Casimir bounds for Cr₅Ni₂ as a 7-site fragment of the kagome lattice

Sites 1, 2 are Ni²⁺ (s = 1); sites 3…7 are Cr³⁺ (s = 3/2). H = Σ J Sᵢ·Sⱼ over 8 bonds (model values, cm⁻¹):
J = 20 on 3–5, 3–6, 4–5, 5–6, 6–7
J = 16 on 1–3, 2–3
J = 10 on 1–2
Bound E₀, the lowest of its 9216 energies, by splitting H into solvable pieces.

Bounds are rounded outwards (lower ones down, upper ones up). Gaps, the slack and its shares come from the printed numbers.

If H is a sum of pieces, E₀ is at least the sum of their lowest eigenvalues. S(A) sums the spins on the sites A, so S(A)² = Σ s(s+1) + 2Σ Sᵢ·Sⱼ. Two such spins of sizes a and b, coupled to c (written a ⊗ b → c), have S(A)·S(B) = [c(c+1) − a(a+1) − b(b+1)]/2. Images are under the 4 symmetries generated by (4 7)(5 6) and (1 2).

Minimizing each bond, E₀ ≥ −10×1×(1 + 1) − 2×16×1×(3/2 + 1) − 5×20×(3/2)×(3/2 + 1) = −475. That would need S₃·S(1,2,5,6) = −2×2.5 − 2×3.75 = −12.5, below its minimum −9.

A star is a site with some of its neighbours. A linear program shares the couplings among stars:
  10 S₅·S(3,4,6) ≥ −10×(3/2)×(9/2 + 1) = −82.5; likewise S₆·S(3,5,7)
  5 S₁·S(2,3) ≥ −5×1×(5/2 + 1) = −17.5; likewise S₂·S(1,3)
  11 S₃·S(1,2) ≥ −11×(3/2)×(2 + 1) = −49.5
  10 S₅·S(3,4) ≥ −10×(3/2)×(3 + 1) = −60; likewise S₆·S(3,7)
Pairs in several pieces get their full J: 2×5 = 10 on 1–2; 11 + 5 = 16 on 1–3; 2×10 = 20 on 3–5, 4–5, 5–6 (and pairs equivalent by symmetry). So E₀ ≥ −2×82.5 − 2×17.5 − 49.5 − 2×60 = −369.5. No weights do better: ⟨Sᵢ·Sⱼ⟩ = −1.25 on 1–2; −2.25 on 1–3, 2–3, 3–5, 3–6, 5–6; −3.75 on 4–5, 6–7 obeys all such inequalities at this energy. But it makes S(1,2,3)² = 7.75 + 2×(−1.25 − 2×2.25) = −3.75, below its minimum 0.75.

Adding triangles:
  5 S(1,2,3)² ≥ 5×(1/2)×(3/2) = 3.75
  6 S₃·S(1,2) ≥ −6×(3/2)×(2 + 1) = −27
  10 S(3,5,6)² ≥ 10×(1/2)×(3/2) = 7.5
  20 S₄·S₅ ≥ −20×(3/2)×(3/2 + 1) = −75; likewise S₆·S₇
Pairs in several pieces get their full J: 10 + 6 = 16 on 1–3 (and pairs equivalent by symmetry). Subtract the squares' s(s+1) terms, 10×2 + 35×3.75 = 151.25. So E₀ ≥ 3.75 − 27 + 7.5 − 2×75 − 151.25 = −317.

S(A)², S(B)² and S(A)·S(B) commute, so mixed pieces are solvable too, bonded or not:
  8 S₃·S(1,2,5,6) + 1.5 S(1,2,5,6)² is least at 3/2 ⊗ 4 → 5/2: 8×(−7.5) + 1.5×20 = −30
  7 S₅·S(3,4,6) + 1.5 S(3,4,6)² is least at 3/2 ⊗ 7/2 → 2: 7×(−6.75) + 1.5×15.75 = −23.625 [2 images]
  −3 S₁·S(5,6) + 0.75 S(5,6)² is least at 1 ⊗ 2 → 3: −3×2 + 0.75×6 = −1.5 [2 images]
  4 S(1,2,3)² ≥ 4×(1/2)×(3/2) = 3
  −3 S₄·S(3,6) + S(3,6)² is least at 3/2 ⊗ 2 → 7/2: −3×3 + 6 = −3 [2 images]
  −S₁·S₂ ≥ −1×1 = −1
  13 S₄·S₅ ≥ −13×(3/2)×(3/2 + 1) = −48.75; likewise S₆·S₇
Pairs in several pieces get their full J: 8 + 3 − 1 = 10 on 1–2; 2×8 = 16 on 1–3; 3 − 3 = 0 on 1–5, 3–4, 4–6; 8 + 7 + 3 + 2 = 20 on 3–5; 13 + 7 = 20 on 4–5; 2×7 + 3 + 2×1.5 = 20 on 5–6 (and pairs equivalent by symmetry). Subtract the squares' s(s+1) terms, 23×3.75 + 11×2 = 108.25. So E₀ ≥ −30 − 2×23.625 − 2×1.5 + 3 − 2×3 − 1 − 2×48.75 − 108.25 = −290.

Any state's mean energy bounds E₀ from above. A collinear state with 3, 4, 6 down frustrates 1–2, 3–6 and gives −4×45 − 2×24 + 10 + 45 = −173. In a coupled state Sᵢ acts as gᵢS(A) (projection theorem), with g = 1 at first. Joining A to B adds the energy K times the product S(A)·S(B), where K = Σ J gᵢgⱼ over the bonds between them:
  Align S(1,6) to 5/2: g = 2/5 for s = 1 and 3/5 for s = 3/2.
  Align S(2,5) to 5/2: g = 2/5 for s = 1 and 3/5 for s = 3/2.
  S(1,6) with S₇, 5/2 ⊗ 3/2 → 1: product (2 − 8.75 − 3.75)/2 = −5.25, K = 20×(3/5) = 12, energy −63; g scales by (8.75 − 5.25)/2 = 7/4 and −3/4.
  S(2,5) with S₄, 5/2 ⊗ 3/2 → 1: product (2 − 8.75 − 3.75)/2 = −5.25, K = 20×(3/5) = 12, energy −63; g scales by (8.75 − 5.25)/2 = 7/4 and −3/4.
  S(1,6,7) with S(2,4,5), 1 ⊗ 1 → 2: product (6 − 2 − 2)/2 = 1, K = 10×(7/10)×(7/10) + 20×(21/20)×(21/20) = 26.95, energy 26.95; g scales by 1/2 and 1/2.
  S(1,2,4,5,6,7) with S₃, 2 ⊗ 3/2 → 1/2: product (0.75 − 6 − 3.75)/2 = −4.5, K = 2×16×(7/20) + 2×20×(21/40) = 32.2, energy −144.9.
So E₀ ≤ −2×63 + 26.95 − 144.9 = −243.95, with S = 1/2.

method | certified E₀ | relative gap to −267.47
8 bonds | ≥ −475.00 | 78%
+ 21 stars | ≥ −369.50 | 38%
+ 2 triangles | ≥ −317.00 | 19%
11 pieces as above | ≥ −290.00 | 8.4%
best mixed pieces found (<0.1 s) | ≥ −289.69 | 8.3%
SDP, ⟨O†O⟩ ≥ 0 for O linear in the spins (10 moments, <0.1 s) | ≥ −330.14 | 23%
SDP, O quadratic (95 moments, <0.1 s) | ≥ −272.76 | 2.0%
collinear | ≤ −173.00 | 35%
coupled | ≤ −243.95 | 8.8%
diagonalization (blocks ≤ 276, <0.1 s) | −267.48 to −267.47 | 0

Uncertified ⟨Sᵢ·Sⱼ⟩, averaged over images, in the ground state (coupled state in brackets): 1.00 (0.49) on 1–2, −2.06 (−1.58) on 1–3, −1.30 (−2.36) on 3–5, −3.39 (−3.15) on 4–5, −1.19 (1.10) on 5–6. The last split's slack, −267.47 + 290 = 22.53, divides among its pieces by how far their means in that state (from unrounded correlations) exceed their minima:
piece | mean | minimum | share with images
13 S₄·S₅ | −44.12 | −48.75 | 41%
7 S₅·S(3,4,6) + 1.5 S(3,4,6)² | −21.8 | −23.625 | 16%
4 S(1,2,3)² | 6.1 | 3 | 14%
−3 S₄·S(3,6) + S(3,6)² | −1.55 | −3 | 13%
−3 S₁·S(5,6) + 0.75 S(5,6)² | −0.46 | −1.5 | 9%
8 S₃·S(1,2,5,6) + 1.5 S(1,2,5,6)² | −28.5 | −30 | 7%
−S₁·S₂ | −1 | −1 | 0%

Diagonalization finds S = 1/2 for the ground state. It puts other total spins, led by 3/2, above −254.86, so at least 12.61 cm⁻¹ higher.